N-representability conditions along a potential curve: starting from 8 electrons in 6 orbitals of methaneselenol

We compare three geometries.
A. Methaneselenol (CH₄Se, SMILES C[SeH]). Bond lengths in Å: C–Se 1.96; C–H5 1.09.
B. Methaneselenol, with its C–Se bond stretched from 1.96 to 2.90 Å. Bond lengths in Å: C–H5 1.09.
C. Methaneselenol, with its C–Se bond stretched from 1.96 to 4.00 Å. Bond lengths in Å: C–H5 1.09.

We keep 8 electrons in 6 localized RHF/def2-SVP orbitals, and freeze the other 36. Filled in the mean field: 1 = σ(C–H5), 2 = sp(Se), 3 = p(Se), 4 = σ(C–Se). Empty: 5 = σ*(C–Se), 6 = σ*(C–H5). At B, 2 = s(Se). At C, 2 = s(Se).

H = Σ h_pq E_pq + ½ Σ (pq|rs)(E_pq E_rs − δ_qr E_ps), where E_pq = a_p†a_q + b_p†b_q, and a and b annihilate up and down electrons. Our bounds are for this finite model, defined by these rounded integrals, with h_pq = h_qp, (pq|rs) = (qp|rs) = (rs|pq) and all others zero. Repulsion integrals under 15 were replaced by their mean field. All energies are in millihartree. H leaves out the nuclear repulsion and the frozen electrons' energy, which change with the geometry, so only the gaps can be compared between geometries. Each integral is given at A/B/C.
h11 = −2940/−2650/−2440, h22 = −2958/−2866/−2761, h33 = −2623/−2411/−2279, h44 = −3244/−2500/−2182, h55 = −2575/−2358/−2120, h66 = −2060/−1744/−1537, h12 = 11/−1/−1, h13 = 34/6/1, h14 = −133/−43/−3, h15 = −78/−34/0, h16 = −234/−96/−73, h24 = −200/−113/−48, h25 = 172/101/0, h36 = 30/0/0, h45 = −19/98/137, h46 = −46/−49/−58, h56 = −20/−47/−65
(11|11) = 698/706/708, (11|22) = 195/155/122, (11|33) = 217/161/122, (11|44) = 375/295/247, (11|55) = 374/376/373, (11|66) = 633/636/636, (22|22) = 524/513/506, (22|33) = 414/418/418, (22|44) = 332/315/306, (22|55) = 341/286/240, (22|66) = 195/154/121, (33|33) = 423/422/421, (33|44) = 347/299/280, (33|55) = 332/268/222, (33|66) = 215/159/121, (44|44) = 563/374/305, (44|55) = 482/368/308, (44|66) = 376/288/240, (55|55) = 462/421/393, (55|66) = 378/369/362, (66|66) = 628/629/628
(14|14) = 16/0/0, (15|15) = 19/25/27, (16|16) = 151/151/151, (23|23) = 77/83/84, (24|24) = 21/39/48, (25|25) = 41/36/31, (34|34) = 20/15/15, (35|35) = 17/0/0, (45|45) = 120/130/146, (46|46) = 15/0/0, (56|56) = 19/20/20
(11|14) = 16/0/0, (11|25) = −36/−22/0, (11|36) = −15/0/0, (11|45) = 113/138/157, (11|46) = 23/24/29, (22|15) = 15/0/0, (22|16) = 20/0/0, (22|25) = 16/0/0, (22|45) = −79/−108/−128, (33|16) = 20/0/0, (33|24) = 16/0/0, (33|45) = −62/−88/−108, (44|14) = 22/16/0, (44|15) = 24/17/0, (44|16) = 77/48/37, (44|24) = 36/32/15, (44|25) = −58/−29/0, (44|45) = 49/0/0, (55|14) = 15/0/0, (55|15) = 16/0/0, (55|16) = 84/83/81, (55|24) = 17/18/0, (55|25) = −35/−22/0, (55|45) = 57/74/90, (66|25) = −36/−21/0, (66|36) = −16/0/0, (66|45) = 117/134/150, (66|46) = 16/21/27
(14|15) = 15/18/18, (15|56) = 16/19/20, (16|45) = 44/43/45, (23|34) = 17/0/0, (24|25) = −26/−37/−38, (34|35) = −16/0/0, (46|56) = 16/0/0

We want one set of conditions that bounds the energy E of the lowest singlet well at all three geometries. Which are needed where? The variational 2-RDM (two-electron reduced density matrix) lower bound, or bootstrap, is a semidefinite program. Its unknowns are the one- and two-body moments (expectation values), and it minimizes ⟨H⟩ under conditions that the true state meets. The moments that it finds, the minimizer, need not be those of any state. They can be taken real, and averaged over spin rotations. We start with the sum rules ⟨N⟩ = 8, ⟨E_pq N⟩ = 8⟨E_pq⟩ and ⟨S²⟩ = 0, and with ⟨O†O⟩ ≥ 0 for every O that removes two electrons (the P condition), adds two (Q) or moves one (G). At each step we try further conditions, going on to larger ones, up to a limit, if none gains much. We shortlist them by their results, and from that list keep the cheapest that lowers the largest gap at least three quarters as much as the best.

For orbital 1, say, α1 = a1†a1, β1 = b1†b1, α1′ = 1 − α1, n1 = E11, m1 = 2 − n1, S1 is its spin, and z1 projects on zero occupation. Numbers are computed in floating point unless they are called proved. Proved bounds are rounded outwards. Unproved energies and gains can be off by 1 in their last digit, as we round them so that they add up. Working uses the printed numbers, an expectation value given without working uses the unrounded moments, and a 0 may be a small number rounded.

The upper bounds come from trial states. Their main configurations are given as the number of electrons in each orbital, with their weights rounded down.
At A, the lowest singlet eigenvector is at −14100.929, with 222200 97.8%, 222020 1.0%, 022202 0.74%, 122111 0.18%, 202220 0.06%, 212120 0.05%.
At B, the lowest singlet eigenvector is at −12601.685, with 222200 87.8%, 222020 9.5%, 222110 1.0%, 022202 0.65%, 212120 0.24%, 122111 0.15%.
At C, the lowest singlet eigenvector is at −11801.897, with 222200 69.2%, 222020 24.0%, 222110 4.7%, 022202 0.51%, 222011 0.31%, 212120 0.30%.

Step 1. P, Q and G leave gaps of 0.614, 0.984 and 1.368.

We look at A. We show a few of the moments, rounded, in units of 10⁻⁵. We mostly pick ones that differ a lot from the trial state's, or that a test below depends on.
moment | meaning | trial state | minimizer
m1m4 | holes in σ(C–H5) times holes in σ(C–Se) | 248 | 489
m1n5 | holes in σ(C–H5) times electrons in σ*(C–Se) | 305 | 589
m4n6 | holes in σ(C–Se) times electrons in σ*(C–H5) | 256 | 497
n5n6 | electrons in σ*(C–Se) times electrons in σ*(C–H5) | 235 | 552
E41² | a pair from σ(C–H5) to σ(C–Se) | 311 | 811
E51² | a pair from σ(C–H5) to σ*(C–Se) | −2034 | −4466
E51E64 | electrons from σ(C–H5) to σ*(C–Se) and from σ(C–Se) to σ*(C–H5) | 4386 | 5209
Against the trial state, the minimizer changes the terms of H that move no electrons by +0.77. Among the others, it saves most on moving a pair from σ(C–H5) to σ*(C–Se) (−0.46), then two electrons from σ(C–H5) and σ(C–Se) to σ*(C–Se) and σ*(C–H5) (−0.43), then a pair from σ(C–Se) to σ*(C–H5) (−0.43).

To find the numbered tests, we scan thousands of simple inequalities at the minimizer, and pick a few that it breaks, favouring short ones with a large estimated gain.

Erdahl's T2 condition is ⟨O†O + OO†⟩ ≥ 0 for any sum O of products of a creator followed by two annihilators. The three-body terms cancel.
(1) This tests the amplitude for moving a pair from σ(C–H5) to σ(C–Se) with the T2 operators u = b4†a1a6 and v = b1†a4a6, writing (u,v) for ⟨u†v + vu†⟩.
(u,u) = ⟨α1β4′α6 + α1′β4α6′⟩ = ⟨α1′ − α1′β4′ − α1′α6 + β4′α6⟩ = 895 − 115 − 885 + 113 = 8
(v,v) = ⟨β1′α4α6 + β1α4′α6′⟩ = ⟨α4′ − β1′α4′ + β1′α6 − α4′α6⟩ = 1199 − 115 + 804 − 135 = 1753
(u,v) = ⟨−a4†b4†b1a1⟩ = −406
For O = 6u + v, (O,O) = 36(8) + 1753 + 12(−406) = −2831, which is impossible. The trial state gives 470.

We look at B. The unit is now 10⁻⁴.
moment | meaning | trial state | minimizer
m1m4 | holes in σ(C–H5) times holes in σ(C–Se) | 63 | 113
m1n5 | holes in σ(C–H5) times electrons in σ*(C–Se) | 86 | 143
n5n6 | electrons in σ*(C–Se) times electrons in σ*(C–H5) | 59 | 124
E51² | a pair from σ(C–H5) to σ*(C–Se) | −297 | −557
E51E64 | electrons from σ(C–H5) to σ*(C–Se) and from σ(C–Se) to σ*(C–H5) | 378 | 168
Against the trial state, the minimizer changes the terms of H that move no electrons by +1.26. Among the others, it saves most on moving two electrons from σ(C–H5) and σ(C–Se) to σ*(C–Se) and σ*(C–H5) (−1.48), then a pair from σ(C–H5) to σ*(C–Se) (−0.65).

(2) This tests the amplitude for moving a pair from σ(C–H5) to σ*(C–Se) with the T2 operators u = b5†a1a6, v = b6†a4a6 and w = b1†a5a6.
(u,u) = ⟨α1β5′α6 + α1′β5α6′⟩ = ⟨α6 + α1′β5 − α1′α6 − β5α6⟩ = 95 + 38 − 92 − 34 = 7
(v,v) = ⟨α4α6β6′ + α4′α6′β6⟩ = ⟨α6 − α4′α6 + α4′β6 − α6β6⟩ = 95 − 28 + 29 − 81 = 15
(w,w) = ⟨β1′α5α6 + β1α5′α6′⟩ = ⟨1 − β1′ − α5 − α6 + β1′α5 + β1′α6 + α5α6⟩ = 10000 − 98 − 1083 − 95 + 38 + 82 + 28 = 8872
(u,v) = ⟨−a1†b6†b5a4⟩ = −6
(u,w) = ⟨−a5†b5†b1a1⟩ = 278
(v,w) = ⟨−a5†b6†b1a4⟩ = 275
For O = 19u + 15v − w, (O,O) = 361(7) + 225(15) + 8872 + 570(−6) − 38(278) − 30(275) = −7460, which is impossible. The trial state gives 3002. Mixing in 7460/10462 ≈ 71% of the trial state would repair it, so alone it can close at most that much of the gap.

We look at C. The unit is now 10⁻⁵.
moment | meaning | trial state | minimizer
m3 | holes in p(Se) | 52 | 226
z1 | σ(C–H5) empty | 763 | 871
m1n6 | holes in σ(C–H5) times electrons in σ*(C–H5) | 3212 | 3659
S3·S5 | spin correlation of p(Se) and σ*(C–Se) | 0 | −85
E51E64 | electrons from σ(C–H5) to σ*(C–Se) and from σ(C–Se) to σ*(C–H5) | 746 | −4154
Against the trial state, the minimizer changes the terms of H that move no electrons by +1.32. Among the others, it saves most on moving two electrons from σ(C–H5) and σ(C–Se) to σ*(C–Se) and σ*(C–H5) (−1.10), then an electron from σ(C–H5) to σ*(C–H5) (−0.82), then a pair from σ(C–H5) to σ*(C–Se) (−0.70).

(3) This tests the amplitude for moving an electron from σ(C–H5) to σ*(C–H5) with the T2 operators u = b1†a1a6 and v = b5†a1a5.
(u,u) = ⟨α1β1′α6 + α1′β1α6′⟩ = ⟨α1′ − α1′β1′ − α1′α6 + β1′α6⟩ = 973 − 871 − 963 + 866 = 5
(v,v) = ⟨α1α5β5′ + α1′α5′β5⟩ = ⟨α5 − α1′α5 + α1′β5 − α5β5⟩ = 27372 − 436 + 488 − 24634 = 2790
(u,v) = ⟨−a6†b5†b1a5⟩ = 480
For O = 8u − v, (O,O) = 64(5) + 2790 − 16(480) = −4570, which is impossible. The trial state gives 1633. So alone it can close at most 4570/6203 ≈ 74% of the gap.

(4) X = α6 + β6 − α1′ takes integer values, so X(X − 1) ≥ 0.
⟨½X(X − 1)⟩ = ⟨α1′ − α1′α6 − α1′β6 + α6β6⟩ = 973 − 963 − 866 + 843 = −13, which is impossible. The trial state gives 18. So alone it can close at most 13/31 ≈ 42% of the gap.

T1 is like T2, but for products of three annihilators. Braces limit O to some orbitals. Three sets in braces give the orbitals for each of O's three factors. Doublet or quartet limits O to that spin. We can ask that a few orbitals have a positive reduced density matrix, with only the electron numbers and spins that the other orbitals can complete. Its higher moments are new unknowns, shared with any other condition on those orbitals.
A condition's cost is its number of Lagrange multipliers: one for an equation or inequality, and r(r + 1)/2 for each spin block with r rows, which makes 2034 for P, Q and G. Its gain is the rise in the bound when we add it and solve again.
To search for good orbitals for a type of condition, we estimate the gains of many choices at one geometry, solve with up to three of the most promising, and list the best at that geometry. Other candidates may just take the orbitals of a numbered test. In all we solve with 17 conditions, and list 12.
condition | cost | gain at A | gain at B | gain at C | largest gap
(1) alone | 1 | 0.252 | 0.000 | 0.000 | 1.368
(2) alone | 1 | 0.000 | 0.074 | 0.001 | 1.367
(4) alone | 1 | 0.000 | 0.000 | 0.023 | 1.345
(3) alone | 1 | 0.013 | 0.000 | 0.185 | 1.183
(2) with any coefficients | 6 | 0.108 | 0.088 | 0.056 | 1.312
density matrix of {1,6} | 15 | 0.000 | 0.000 | 0.023 | 1.345
doublet T2 on {5}†{1,6}{4,5} | 36 | 0.053 | 0.044 | 0.000 | 1.368
T1 on {1,5,6} | 37 | 0.273 | 0.275 | 0.422 | 0.946
(3) for every choice of orbitals | 120 | 0.028 | 0.000 | 0.185 | 1.183
doublet T2 on {4,5}†{1,6}{1,5,6} | 136 | 0.197 | 0.203 | 0.494 | 0.874
T1 on {1,5}{4,6}{1,4,5,6} | 146 | 0.260 | 0.447 | 0.832 | 0.537
quartet T2 on {1,5,6}†{1,5,6}{4,5,6} | 171 | 0.371 | 0.535 | 0.856 | 0.512
We keep T1 on {1,5}{4,6}{1,4,5,6}, and the gaps become 0.354, 0.537 and 0.536.

Step 2. The largest gap is at B.
moment | meaning | trial state | minimizer
z1 | σ(C–H5) empty | 771 | 791
m1n5 | holes in σ(C–H5) times electrons in σ*(C–Se) | 857 | 1452
m1n6 | holes in σ(C–H5) times electrons in σ*(C–H5) | 3160 | 3280
n5n6 | electrons in σ*(C–Se) times electrons in σ*(C–H5) | 595 | 1273
E61E54 | electrons from σ(C–H5) to σ*(C–H5) and from σ(C–Se) to σ*(C–Se) | −7380 | −8137

(5) This tests the amplitude for moving an electron from σ(C–H5) to σ(C–Se) with the T2 operators u = b1†a1a6, v = b1†a1a5 and w = b1†a4a6.
(u,u) = ⟨α1β1′α6 + α1′β1α6′⟩ = ⟨α1′ − α1′β1′ − α1′α6 + β1′α6⟩ = 934 − 791 − 871 + 769 = 41
(v,v) = ⟨α1β1′α5 + α1′β1α5′⟩ = ⟨α1′ − α1′β1′ − α1′α5 + β1′α5⟩ = 934 − 791 − 362 + 364 = 145
(w,w) = ⟨β1′α4α6 + β1α4′α6′⟩ = ⟨α4′ − β1′α4′ + β1′α6 − α4′α6⟩ = 10583 − 274 + 769 − 266 = 10812
(u,v) = ⟨−a6†a5α1′ + a6†a5β1′⟩ = −(−23) + 6 = 29
(u,w) = ⟨−a4†a1 + a4†a1β1′ + a4†a1α6⟩ = −725 + 33 + (−24) = −716
(v,w) = ⟨a4†a6†a5a1⟩ = −831
For O = 12u + 3v + w, (O,O) = 144(41) + 9(145) + 10812 + 72(29) + 24(−716) + 6(−831) = −2061, which is impossible. The trial state gives 1957.

(6) This tests the amplitude for moving an electron from σ(C–H5) to σ(C–Se) with the T1 operators u = a1a6b6, v = a1a5b6 and w = a4a6b6.
(u,u) = ⟨α1α6β6 + α1′α6′β6′⟩ = ⟨α1′ − α1′α6 − α1′β6 + α6β6⟩ = 934 − 871 − 769 + 755 = 49
(v,v) = ⟨α1α5β6 + α1′α5′β6′⟩ = ⟨α1′ − α1′α5 − α1′β6 + α5β6⟩ = 934 − 362 − 769 + 337 = 140
(w,w) = ⟨α4α6β6 + α4′α6′β6′⟩ = ⟨α4′ − α4′α6 − α4′β6 + α6β6⟩ = 10583 − 266 − 253 + 755 = 10819
(u,v) = ⟨−a6†a5α1′ + a6†a5β6⟩ = −(−23) + (−3) = 20
(u,w) = ⟨−a4†a1 + a4†a1α6 + a4†a1β6⟩ = −725 + (−24) + (−5) = −754
(v,w) = ⟨a4†a6†a5a1⟩ = −831
For O = 10u + 4v + w, (O,O) = 100(49) + 16(140) + 10819 + 80(20) + 20(−754) + 8(−831) = −2169, which is impossible. The trial state gives 3042. So alone it can close at most 2169/5211 ≈ 42% of the gap.

We solve with 10 conditions, and list 7.
condition | cost | gain at A | gain at B | gain at C | largest gap
(6) alone | 1 | 0.000 | 0.018 | 0.000 | 0.536
T1 on {6}{1,4}{5,6} | 24 | 0.057 | 0.025 | 0.000 | 0.536
T1 on {1,4,6} | 37 | 0.077 | 0.028 | 0.000 | 0.536
T2 on {1}†{1,4}{5,6} | 46 | 0.009 | 0.015 | 0.000 | 0.536
density matrix of {1,4,6} | 91 | 0.163 | 0.173 | 0.126 | 0.410
density matrix of {1,5,6} | 91 | 0.138 | 0.180 | 0.274 | 0.357
T1 on {1,5,6}{1,5,6}{4,5,6} | 163 | 0.129 | 0.186 | 0.212 | 0.351
We keep the density matrix of {1,5,6}, and the gaps become 0.216, 0.357 and 0.262.

Step 3. The largest gap is at B. The unit is now 10⁻⁴.
moment | meaning | trial state | minimizer
m1m2 | holes in σ(C–H5) times holes in s(Se) | 1 | 14
m1m4 | holes in σ(C–H5) times holes in σ(C–Se) | 63 | 52
m2n6 | holes in s(Se) times electrons in σ*(C–H5) | 1 | 15
E61 | an electron from σ(C–H5) to σ*(C–H5) | −219 | −218
E61E54 | electrons from σ(C–H5) to σ*(C–H5) and from σ(C–Se) to σ*(C–Se) | −738 | −828

We solve with 15 conditions, and list 7.
condition | cost | gain at A | gain at B | gain at C | largest gap
density matrix of {1,4,6} | 91 | 0.039 | 0.039 | 0.010 | 0.318
T1 on {1,5}{1,6}{4,5,6} | 130 | 0.009 | 0.031 | 0.018 | 0.326
doublet T2 on {5,6}†{1,4}{5,6} | 136 | 0.017 | 0.000 | 0.000 | 0.357
T1 on {1,5,6}{1,5,6}{4,5,6} | 163 | 0.021 | 0.040 | 0.020 | 0.317
T1 on {1,4,5,6} | 220 | 0.031 | 0.047 | 0.029 | 0.310
density matrices of {1,2,6}, {1,3,6} and {1,4,6} | 273 | 0.049 | 0.042 | 0.022 | 0.315
quartet T2 on {1,2,4,5}†{1,5,6}{4,5,6} | 300 | 0.088 | 0.169 | 0.042 | 0.220
We keep quartet T2 on {1,2,4,5}†{1,5,6}{4,5,6}, and the gaps become 0.128, 0.188 and 0.220.

Step 4. The largest gap is at C. The unit is now 10⁻⁵.
moment | meaning | trial state | minimizer
m3 | holes in p(Se) | 52 | 334
m3n6 | holes in p(Se) times electrons in σ*(C–H5) | 2 | 547
S3·S5 | spin correlation of p(Se) and σ*(C–Se) | 0 | −152
E61² | a pair from σ(C–H5) to σ*(C–H5) | −17133 | −17166
E61E54 | electrons from σ(C–H5) to σ*(C–H5) and from σ(C–Se) to σ*(C–Se) | −4415 | −5263

(7) This tests the amplitude for moving a pair from σ(C–H5) to σ*(C–H5) with the T1 operators u = a3a6b6 and v = a1b1a3.
(u,u) = ⟨α3α6β6 + α3′α6′β6′⟩ = ⟨α3′ − α3′α6 − α3′β6 + α6β6⟩ = 167 − 138 − 135 + 749 = 643
(v,v) = ⟨α1β1α3 + α1′β1′α3′⟩ = ⟨1 − α1′ − β1′ − α3′ + α1′β1′ + α1′α3′ + β1′α3′⟩ = 100000 − 898 − 898 − 167 + 765 + 137 + 135 = 99074
(u,v) = ⟨a6†b6†b1a1⟩ = −8583
For O = 12u + v, (O,O) = 144(643) + 99074 + 24(−8583) = −14326, which is impossible. The trial state gives 4244. So alone it can close at most 14326/18570 ≈ 77% of the gap.

We solve with 20 conditions, and list 11.
condition | cost | gain at A | gain at B | gain at C | largest gap
(7) alone | 1 | 0.000 | 0.000 | 0.003 | 0.217
T1 on {1,3,6} | 37 | 0.000 | 0.000 | 0.003 | 0.217
quartet T2 on {1,3,6} | 45 | 0.004 | 0.000 | 0.005 | 0.215
density matrix of {1,3,6} | 91 | 0.006 | 0.000 | 0.033 | 0.188
(7) for every choice of orbitals | 120 | 0.000 | 0.000 | 0.003 | 0.217
quartet T2 on {2,4,5,6}†{1,4,6}{2,4,6} | 300 | 0.007 | 0.008 | 0.001 | 0.219
doublet T2 on {1,3,5,6}†{1,4}{1,6} | 406 | 0.001 | 0.000 | 0.000 | 0.220
T2 on {1,4,5,6}†{4,5,6}{4,5,6} | 744 | 0.000 | 0.000 | 0.040 | 0.188
T1 on {2,5,6}{1,2,4,6}{1,4,5,6} | 796 | 0.006 | 0.029 | 0.038 | 0.182
T1 on {1,2,4,5,6} | 875 | 0.011 | 0.035 | 0.045 | 0.175
doublet T2 on {1,4,5}†{4,5}{1,2,5,6} | 1035 | 0.002 | 0.008 | 0.084 | 0.180
We keep T1 on {2,5,6}{1,2,4,6}{1,4,5,6}, and the gaps become 0.122, 0.159 and 0.182.

Step 5. The largest gap is at C.
moment | meaning | trial state | minimizer
m3 | holes in p(Se) | 52 | 330
m1m3 | holes in σ(C–H5) times holes in p(Se) | 2 | 422
m3n6 | holes in p(Se) times electrons in σ*(C–H5) | 2 | 424
S3·S5 | spin correlation of p(Se) and σ*(C–Se) | 0 | −146
E61E54 | electrons from σ(C–H5) to σ*(C–H5) and from σ(C–Se) to σ*(C–Se) | −4415 | −4953

(8) This tests the amplitude for moving a pair from σ(C–H5) to σ*(C–H5) with the T2 operators u = b1†a3a6, v = b1†a1a6 and w = b6†a1a3.
(u,u) = ⟨β1′α3α6 + β1α3′α6′⟩ = ⟨α3′ − β1′α3′ + β1′α6 − α3′α6⟩ = 165 − 107 + 753 − 105 = 706
(v,v) = ⟨α1β1′α6 + α1′β1α6′⟩ = ⟨α1′ − α1′β1′ − α1′α6 + β1′α6⟩ = 894 − 766 − 871 + 753 = 10
(w,w) = ⟨α1α3β6′ + α1′α3′β6⟩ = ⟨1 − α1′ − α3′ − β6 + α1′α3′ + α1′β6 + α3′β6⟩ = 100000 − 894 − 165 − 1090 + 104 + 753 + 107 = 98815
(u,v) = ⟨−a3†a1 + a3†a1β1′ + a3†a1α6⟩ = −(−22) + (−3) + 2 = 21
(u,w) = ⟨a6†b6†b1a1⟩ = −8587
(v,w) = ⟨−a6†b6†b1a3⟩ = −1
For O = 12u − 5v + w, (O,O) = 144(706) + 25(10) + 98815 − 120(21) + 24(−8587) − 10(−1) = −7869, which is impossible. The trial state gives 4764.

We solve with 10 conditions, and list 6.
condition | cost | gain at A | gain at B | gain at C | largest gap
T2 on {1,6}†{1,3}{3,6} | 126 | 0.000 | 0.004 | 0.003 | 0.179
density matrices of {1,2,3}, {1,2,4}, {1,3,6} and {2,4,5} | 364 | 0.006 | 0.017 | 0.052 | 0.142
T2 on {1,3,6} | 423 | 0.004 | 0.006 | 0.009 | 0.173
density matrix of {1,4,5,6} | 507 | 0.082 | 0.136 | 0.170 | 0.040
T1 on {1,2,5}{1,4,6}{2,4,5,6} | 721 | 0.002 | 0.005 | 0.007 | 0.175
doublet T2 on {1,4,5,6}†{1,6}{4,5,6} | 990 | 0.006 | 0.005 | 0.006 | 0.176
We keep the density matrix of {1,4,5,6}, and the gaps become 0.040, 0.023 and 0.012.

T2′ extends T2 by letting each of its two squares add its own single annihilators, on any of the same orbitals, to O.
The non-parallelity error, the largest gap less the smallest, has gone from 0.754 to 0.028. For comparison, P, Q and G would leave 0.117, 0.176 and 0.183 with all of T1 at a cost of 2695, or 0.004, 0.003 and 0.004 with all of T2′ at a cost of 30201.

For the conditions that we kept, the Lagrange multipliers write H as a constant plus terms with nonnegative expectation values (a sum-of-squares certificate, too long to print). Rounding them and the trial states, checking in exact arithmetic and rounding the result outwards proves −14100.970 ≤ E(A) ≤ −14100.929, −12601.708 ≤ E(B) ≤ −12601.684 and −11801.910 ≤ E(C) ≤ −11801.897.
Evaluating the certificate in the trial state shows where the remaining gap at A is, rounded so as to add up: 0.003 in P, 0.004 in Q, 0.025 in G and 0.008 in the density matrix of {1,4,5,6}. The other conditions have under 0.001 each.